Moment hierarchy for a compass-type model on the J₁–J₂ square lattice, K = (−1, −1)

Spins 1/2 with Pauli matrices σ = (X, Y, Z) sit on the infinite J₁–J₂ square lattice. Its 2D cell has two sites (A1, A2), and A2(1,0) is A2 shifted by (1,0) cells. Each cell's eight bonds form two symmetry classes:
class 1, K₁ = −1: x-bonds A1–A2(1,0), A1–A2(0,1); y-bonds A1–A2, A1–A2(1,1) (first neighbours, making a connected net)
class 2, K₂ = −1: x-bonds A2–A2(1,0), A2–A2(0,1); y-bonds A1–A1(1,0), A1–A1(0,1) (second neighbours, making separate nets)
H = Σ K σᵞᵢσᵞⱼ counts each bond once. Here γ is the bond's own axis. Bound the ground-state energy per site, e.

Bounds and proved ranges are rounded outwards (lower ends down, upper ends up). Gaps and percentages come from the printed numbers.

Let k₁, k₂ be the means of ⟨σᵞσᵞ⟩ over each class. Then e = −2k₁ − 2k₂. A symmetry that permutes the bonds' axes permutes X, Y and Z with them, by a rotation that includes time reversal if the permutation is odd. Squares give a first bound. Products are symmetrized, so that anticommuting strings cancel, and a string outside H is bounded by ±1.
Call A1 site 0 and A2(1,0), A2(0,1), A2, A2(1,1), A1(1,0), A1(−1,0), A1(0,1), A1(0,−1) sites 1 to 8, with T₁ = X₀X₁+X₀X₂+Y₀Y₃+Y₀Y₄ and T₂ = Y₀Y₅+Y₀Y₆+Y₀Y₇+Y₀Y₈. For V = −6.3 + T₁ + T₂,
  0 ≤ V² = 39.69 − 12.6 T₁ − 12.6 T₂ + T₁² + 2T₁T₂ + T₂².
On average T₁ = 4k₁, T₂ = 4k₂, T₁² ≤ 8, T₁T₂ ≤ 8 and T₂² ≤ 16, so −50.4 k₁ − 50.4 k₂ ≥ −79.69.
Multiplying by 0.03968 gives e ≥ −3.1621 + R, with the remainder R = −0.00013 k₁ − 0.00013 k₂ (rounded away from zero). Since k₁ ≤ 1 and k₂ ≤ 1, R ≥ −0.00026. So e ≥ −3.1624.

Any state bounds e from above. These repeat a unit along the given cell vectors, perhaps with commuting or disjoint gates on top, so that interval arithmetic can evaluate them on the infinite lattice.
optimized unit | repeated by | e ≤
two unentangled spins | (1,0) (0,1) | −2.4142
two spins with 8 commuting gates exp(−iθSᶻSᶻ), one a bond, in local axes | (1,0) (0,1) | −2.4334
one 16-site cluster | (2,2) (2,−2) | −2.4279
one 16-site cluster joined by three 4-site gates | (2,2) (2,−2) | −2.4328

The matrix ⟨P†Q⟩ over any list of operators is positive semidefinite in every state. A ground state averaged over symmetries keeps its energy, so entries can be equated under translations and 8 point operations, and many vanish or coincide by spin symmetries and time reversal. Optimizing over the remaining entries, or moments, is a semidefinite program, whose dual certificate is verified in interval arithmetic. The list is centred on A1, with 1 included, and reach is the sum of an operator's sites' distances from the centre, in bonds. For example, with A1, A2(1,0), A2, A1(1,0) as sites 0 to 3, the matrix's real part includes
P \ Q | X₀ | X₁ | iZ₀Y₂ | iZ₀Y₃
X₀ | 1 | k₁ | k₁ | k₂
X₁ | k₁ | 1 | 0 | 0
iZ₀Y₂ | k₁ | 0 | 1 | ⟨Y₂Y₃⟩
iZ₀Y₃ | k₂ | 0 | ⟨Y₂Y₃⟩ | 1

rung | operators added (how many) | moments | e ≥ | relative gap to −2.4334 | uncertified k₁, k₂ | seconds
1 | X, Y, Z to reach 1 (27); H's own bond strings to reach 1 (8) | 18 | −2.8285 | 16% | 0.71, 0.71 | <0.1
2 | X, Y, Z to reach 6 (507); H's own bond strings to reach 6 (156) | 674 | −2.8285 | 16% | 0.71, 0.71 | 2
3 | other Pauli strings on bonds to reach 2 (160) | 1337 | −2.4559 | 0.92% | 0.41, 0.82 | 6
4 | X, Y, Z to reach 7 (675); H's own bond strings to reach 7 (236); other Pauli strings on bonds to reach 5 (1024) | 5740 | −2.4545 | 0.87% | 0.41, 0.82 | 120

Starting from rung 3's −2.4559, each group of operators is either dropped or extended by one shell, and the extensions' gains were used to choose rung 4:
operators | e ≥ if dropped | next reach (how many) | moments | e ≥ if extended
X, Y, Z | −2.4959 | 7 (675) | 1463 | −2.4552
H's own bond strings | −2.4567 | 7 (236) | 1702 | −2.4559
other Pauli strings on bonds | −2.8285 | 3 (416) | 2501 | −2.4552
Dropping other Pauli strings on bonds costs most, 0.3726 or 1656% of that rung's gap.

Rung 4 raises the −3.1624 worked out above to −2.4545, with a separate certificate that isn't printed. So −2.4545 ≤ e ≤ −2.4334, which is 0.0192 to 0.0403 below the unentangled state's −2.4142. Diagonalizing 16 sites with periods (2,2) (2,−2) gives an uncertified −2.4383. Minimizing and maximizing a mean under rung 3 and e ≤ −2.4334 bounds it too.
symmetry-averaged mean | rung 4, uncertified | best trial state | proved range
k₁ | 0.406 | 0.380 | 0.329 to 0.476
k₂ | 0.821 | 0.836 | 0.740 to 0.888

At other values of K₂, rung 3 and a state with commuting gates, its repeating unit and angles chosen afresh for each row, give these bounds, beside the rung's uncertified means:
K₂ | e ≥ | e ≤ | relative gap | k₁ | k₂
−1.75 | −3.7799 | −3.7713 | 0.23% | 0.27 | 0.93
−1.5 | −3.3226 | −3.3110 | 0.35% | 0.31 | 0.90
−1.25 | −2.8791 | −2.8632 | 0.56% | 0.35 | 0.87
−0.75 | −2.0630 | −2.0303 | 1.6% | 0.47 | 0.75
−0.5 | −1.7183 | −1.6654 | 3.2% | 0.54 | 0.63
0 | −1.2197 | −1.1211 | 8.8% | 0.61 | 0.00